Dicke model of 5 + 10 qubits

Qubits with Pauli matrices X, Y, Z form groups of N = 5 and 10, and Σₛ sums over group s. They couple to an untruncated mode through q = a + a† and yₛ = ΣₛXᵢ/√Nₛ. In units of a's quantum,
H = a†a + 0.125Σ₁Zᵢ + 0.25Σ₂Zᵢ + 0.25qy₁ + 0.3qy₂.
Enclose the ground energy E over all spin sectors, and ⟨q²⟩.

Bounds are rounded outwards (lower ones down, upper ones up), and product states' energies are rounded up. Gaps come from the printed numbers.

With |A|² = A†A, a†a = |a − a†|²/4 + q²/4 − 1/2, so the commuting coordinates x = (q, y₁, y₂) have the potential xᵀKx/4, with K = [1, 0.5, 0.6; 0.5, 0, 0; 0.6, 0, 0]. The qubits' splittings are Δ = 0.25, 0.5. If each group were an oscillator (Holstein–Primakoff), the squared frequencies would be the eigenvalues of diag(1, 0.25, 0.5)(K + diag(0, 0.25, 0.5)), so z³ − 1.3125z² + 0.085625z + 0.01125 = 0 and z ≈ −0.0645, 0.141, 1.24. A negative root means that ⟨X⟩ = 0 is unstable at large N, so there is no estimate. A product state with ⟨X⟩ = 0.893, 0.645, and each mode in its best Gaussian state, gives E ≤ −3.4262. Ritz's method on 2046 permutation-symmetric states about ⟨X⟩ = 0 gives E ≤ −3.4827, a gain of C ≈ 0.0565.

From below, subtract |A|²/4 for one operator A on each mode and each qubit, as if the ground state were a Gaussian in x.
For a: A = (a − a†) + 0.962q + 0.564y₁ + 0.483y₂. Its commutator leaves (0.962 − 1)/2 = −0.019.
For a qubit of group 1: A = −icY + 0.744(X − y₁/√5) + (0.122q + 0.332y₁ − 0.152y₂)/√5. Its own X has the weight 0.744 + (0.332 − 0.744)/5 = 0.6616, so c = 0.25/0.6616 ≈ 0.37787 makes the commutator supply 0.125Z. In the sum over the group, Σ(X − y/√N)² = N − y² and its cross terms cancel, so the group costs 5(c² + 0.744²)/4 ≤ 0.8705.
For a qubit of group 2: A = −icY + 0.813(X − y₂/√10) + (0.241q − 0.35y₁ + 0.634y₂)/√10. Its own X has the weight 0.813 + (0.634 − 0.813)/10 = 0.7951, so c = 0.5/0.7951 ≈ 0.62885, and the cost is 10(c² + 0.813²)/4 ≤ 2.6411.
Let W's rows be the linear forms in x that end each A. What is left of K is
K + diag(0, 0.744², 0.813²) − WᵀW = [0.001591, 0.001278, 0.001104; 0.001278, 0.002716, −0.000048; 0.001104, −0.000048, 0.00262].
That is positive semidefinite, with the nonzero pivots 0.0016, 0.0017, 0.0013, so E ≥ −0.019 − 0.8705 − 2.6411 = −3.5306.

With more digits, and with parts of W left out:
restriction | lower bound | gap/C | time
no x in the mode's A (adiabatic) | −3.927 | 7.9 | 20 ms
W diagonal | −4.144 | 12 | 10 ms
no q in the qubits' A | −3.551 | 1.2 | 10 ms
no y in the mode's A | −3.879 | 7.0 | 20 ms
no restriction | −3.5279 | 0.80 | 10 ms

Re-optimized squares give H + 0.05q² ≥ −3.3141 and H − 0.05q² ≥ −3.9191. Subtracting E ≤ −3.4827 and dividing shows 3.372 ≤ ⟨q²⟩ ≤ 8.728 in the ground state, where a's vacuum has 1.

With one thing changed, and C taken afresh in each row:
change | product state's ⟨X⟩ | its energy | oscillator estimate | E | gap/C
mode–qubit couplings × 0.25 | 0, 0 | −3.1250000 | −3.1320992 | [−3.1320829, −3.1320809] | 2.8e-4
× 0.5 | 0, 0 | −3.125000 | −3.156911 | [−3.156456, −3.156392] | 0.0020
× 0.75 | 0, 0 | −3.1250 | −3.2362 | [−3.2186, −3.2162] | 0.026
× 1.5 | 0.985, 0.925 | −5.646 | unstable | [−5.703, −5.662] | 2.6
× 2 | 0.996, 0.976 | −9.3938 | unstable | [−9.4270, −9.3999] | 4.4
each N × 4 | 0.893, 0.645 | −13.705 | unstable | [−13.802, −13.752] | 1.1
each N × 20 | 0.893, 0.645 | −68.525 | unstable | [−68.621, −68.572] | 1.0